Frustrating spins 1 on a 9-site fragment of the face-centred cubic lattice

All 9 sites have spin s = 1. H = Σ J Sᵢ·Sⱼ over 16 bonds:
J = 1 on 1–5, 1–6, 2–5, 2–7, 3–6, 3–8, 4–7, 4–8, 5–9, 6–9, 7–9, 8–9
J = x on 5–6, 5–7, 6–8, 7–8
As x rises from 0, bound the first point x* at which the ground state's total spin changes.

Bounds are rounded outwards (lower ones down, upper ones up), and the intercepts and slopes of the states' lines are rounded up. Percentages come from the printed bounds.

Write H = A + xB. For x ≤ 0, Lieb–Mattis applies to the sublattices {1,2,3,4,9} and {5,6,7,8}, of spins 5×1 = 5 and 4×1 = 4, so S = 1. Let E be the lowest energy with S = 1, and F that of the other 9 sectors. Certified diagonalization (0.7 s) gives, at x = 0:
S | multiplets | energy ≥ | slope ⟨B⟩ ≤
0 | 232 | −13.845 | 3.417
1 | 603 | −15.423 | 3.599
2 | 750 | −14.183 | 3.650
3 | 672 | −12.338 | 3.720
4 | 468 | −9.900 | 3.795
The 5 sectors left out have energy ≥ −6.878.

Split B into solvable pieces, with S(…) summing spins:
  S(5,8)·S(6,7) ≥ −2×(2 + 1) = −6
So B ≥ −6. By Weyl, F ≥ −14.183 − 6x while E's state at x = 0 gives E ≤ −15.422 + 3.599x, so x* ≥ 1.239/9.599 ≥ 0.129.

E and F are concave, so they lie above their chords and below their states' lines ⟨A⟩ + x⟨B⟩. The spin holds while one of E's lines is under F's chords, and has changed once one of F's lines is under E's chords. A coarse scan first finds the spin changed at x = 1.5, so start there.
x = 1.5: E ≥ −11.659 with line −8.761 − 1.931x, and F ≥ −12.365 (S = 3) with line −7.86 − 3.002x.
  −15.422 + 3.599x minus F's chord is −1.239 at 0 and 2.3415 at 1.5, so x* ≥ 1.5×1.239/3.5805 ≥ 0.51.
  −7.86 − 3.002x minus E's chord is 7.563 at 0 and −0.704 at 1.5, so x* ≤ 1.5×7.563/8.267 ≤ 1.38.
x = 1: E ≥ −12.131 with line −14.819 + 2.689x, and F ≥ −11.819 (S = 2) with line −11.572 − 0.245x.
  [0, 1] is safe: at worst, at 1, −12.130 < −11.819.
  −14.819 + 2.689x minus F's chord is −0.311 at 1 and 1.5795 at 1.5, so x* ≥ 1 + 0.5×0.311/1.8905 ≥ 1.08.
  −11.572 − 0.245x minus E's chord is 0.314 at 1 and −0.2805 at 1.5, so x* ≤ 1 + 0.5×0.314/0.5945 ≤ 1.27.
x = 1.2: E ≥ −11.666 with line −13.837 + 1.811x, and F ≥ −11.875 (S = 2) with line −11.483 − 0.326x.
  −14.819 + 2.689x minus F's chord is −0.311 at 1 and 0.2828 at 1.2, so x* ≥ 1 + 0.2×0.311/0.5938 ≥ 1.104.
  −11.483 − 0.326x minus E's chord is 0.322 at 1 and −0.2082 at 1.2, so x* ≤ 1 + 0.2×0.322/0.5302 ≤ 1.122.
x = 1.11: E ≥ −11.8534 with line −14.4291 + 2.3205x, and F ≥ −11.8472 (S = 2) with line −11.533 − 0.2829x.
  [1, 1.11] is safe: at worst, at 1.11, −11.853 < −11.848.
  −14.4291 + 2.3205x minus F's chord is −0.006145 at 1.11 and 0.2305 at 1.2, so x* ≥ 1.11 + 0.09×0.006145/0.236645 ≥ 1.1123.
  −11.533 − 0.2829x minus E's chord is 0.006381 at 1.11 and −0.20648 at 1.2, so x* ≤ 1.11 + 0.09×0.006381/0.212861 ≤ 1.1127.

So 1.1123 ≤ x* ≤ 1.1127. The width is 0.036% of the lower end, and Weyl's bound reached 12% of that end. To first order in x, S = 0 would cross at (−13.845 + 15.423)/(3.599 − 3.417) ≈ 8.67. Classical spins start to cant near 0.750. Further diagonalization finds a ground state with S = 2 at x = 1.12; S = 3 at x = 1.5; S = 4 at x = 2 and 3; S = 1 at x = 5 and 10.